Building the Kantorovich potential of six electrons on 7 sites of a Lieb lattice

A finite lattice model has six electrons, at most two per site. The sites are A (1,0), B (2,0), C (1,1), D (0,2), E (1,2), F (3,2), G (1,3):

    A B
    C
  D E   F
    G

The gate-screened pair energy 120(1/r − 1/√(r² + 16)) is rounded to w = 91, 57, 33, 27, 18, 16, 14 at squared distances r² = 1, 2, 4, 5, 8, 9, 10. A pair on one site has w = 140. The mean occupations are ρ = A 1.85, B 0.65, C 0.65, D 0.3, E 0.5, F 1.65, G 0.4. A plan is a mixture of configurations (lists of occupied sites) with these means, and V is the least mean repulsion of any plan. No quantum state with these occupations has less.

The pair energies are
    A   B   C   D   E   F   G
A 140  91  91  27  33  18  16
B     140  57  18  27  27  14
C         140  57  91  27  33
D             140  91  16  57
E                 140  33  91
F                     140  27
G                         140

Given any potential u on the sites, call a configuration's repulsion minus its sum of u its net energy. If c is the lowest of the 357 net energies, averaging gives V ≥ c + Σ u_i ρ_i. Start from u = 0. The lowest configuration is ABDFFG, so V ≥ c = 91 + 27 + 18 + 18 + 16 + 18 + 27 + 27 + 14 + 16 + 16 + 57 + 140 + 27 + 27 = 539.

If every lowest configuration has at most k electrons in a set S, but ρ(S) > k, raising u on S by δ gains δ(ρ(S) − k), until a fuller configuration ties. Each step scans many sets for an S with a large gain. It lists the configurations that are lowest, then one that ties with them soonest and its present net energy.
1. S = ABCEF has ρ = 5.3 but gets 4 from ABDFFG. ABDEFF has 5 there, at 615, so δ = 76. Now u = (76, 76, 76, 0, 76, 76, 0), c = 235, V ≥ 637.8.
2. S = AC has ρ = 2.5 but gets 1 from ABDEFF, ABDFFG. ABCFFG has 2 there, at 640 − 76 − 76 − 76 − 76 − 76 = 260, so δ = 25. Now u = (101, 76, 101, 0, 76, 76, 0), c = 210, V ≥ 675.3.
3. S = AC has ρ = 2.5 but gets at most 2 from ABCFFG, ABDEFF, ABDFFG. AACFFG has 3 there, at 707 − 101 − 101 − 101 − 76 − 76 = 252, so δ = 42. Now u = (143, 76, 143, 0, 76, 76, 0), c = 126, V ≥ 696.3.
4. S = ABCE has ρ = 3.65 but gets 3 from AACFFG, ABCFFG. ABCEFF has 4 there, at 740 − 143 − 76 − 143 − 76 − 76 − 76 = 150, so δ = 24. Now u = (167, 100, 167, 0, 100, 76, 0), c = 54, V ≥ 711.9.
5. S = ABD has ρ = 2.8 but gets 2 from AACFFG, ABCEFF, ABCFFG. AABEFF has 3 there, at 747 − 167 − 167 − 100 − 100 − 76 − 76 = 61, so δ = 7. Now u = (174, 107, 167, 7, 100, 76, 0), c = 40, V ≥ 717.5.
6. S = ABC has ρ = 3.15 but gets 3 from AABEFF, AACFFG, ABCEFF, ABCFFG. ABCCFG has 4 there, at 749 − 174 − 107 − 167 − 167 − 76 = 58, so δ = 18. Now u = (192, 125, 185, 7, 100, 76, 0), c = −14, V ≥ 720.2.
7. S = AD has ρ = 2.15 but gets at most 2 from AABEFF, AACFFG, ABCCFG, ABCEFF, ABCFFG. AABDEF has 3 there, at 690 − 192 − 192 − 125 − 7 − 100 − 76 = −2, so δ = 12. Now u = (204, 125, 185, 19, 100, 76, 0), c = −38, V ≥ 722.
8. S = BCDF has ρ = 3.25 but gets 3 from AABDEF, AABEFF, AACFFG. AACDFF has 4 there, at 731 − 204 − 204 − 185 − 19 − 76 − 76 = −33, so δ = 5. Now u = (204, 130, 190, 24, 100, 81, 0), c = −53, V ≥ 723.25.
9. S = CE has ρ = 1.15 but gets 1 from AABDEF, AABEFF, AACDFF, AACFFG, ABCDFF, ABCDFG. AACEFF has 2 there, at 811 − 204 − 204 − 190 − 100 − 81 − 81 = −49, so δ = 4. Now u = (204, 130, 194, 24, 104, 81, 0), c = −57, V ≥ 723.85.
10. S = ABC has ρ = 3.15 but gets 3 from AABDEF, AABEFF, AACDFF, AACEFF, AACFFG, ABCDFF, ABCDFG. AABCFG has 4 there, at 757 − 204 − 204 − 130 − 194 − 81 = −56, so δ = 1. Now u = (205, 131, 195, 24, 104, 81, 0), c = −60, V ≥ 724.

The lowest configurations can now be mixed into ρ, and such a plan attains the bound:
probability | configuration | repulsion | sum of u
0.2 | AABEFF | 747 | 807
0.2 | AACFFG | 707 | 767
0.15 | AABCFG | 757 | 817
0.15 | AABDEF | 690 | 750
0.15 | AACEFF | 811 | 871
0.1 | ABCDFF | 657 | 717
0.05 | ABCDFG | 576 | 636
Hence V = 0.2·747 + 0.2·707 + 0.15·757 + 0.15·690 + 0.15·811 + 0.1·657 + 0.05·576 = 724, which is 370.3 below the mean field, ½Σ_ij w_ij ρ_i ρ_j ≈ 1094.3. Relative to that 370.3, the gap was 50% initially, 13% after step 2, 1.8% after step 5, 0.20% after step 8 and 0.041% after step 9.

A state with this density exceeds V by its mean net energy above c. The next configurations are ABCCFG (2 above), ABCEFF (3 above), AABCEF (7 above), AABEEF (7 above), ABCFFG (7 above) and AABEFG (9 above). So any state with this density, quantum or classical, whose repulsion is at most 724.2 has at least 90% of its probability on the eight lowest ones.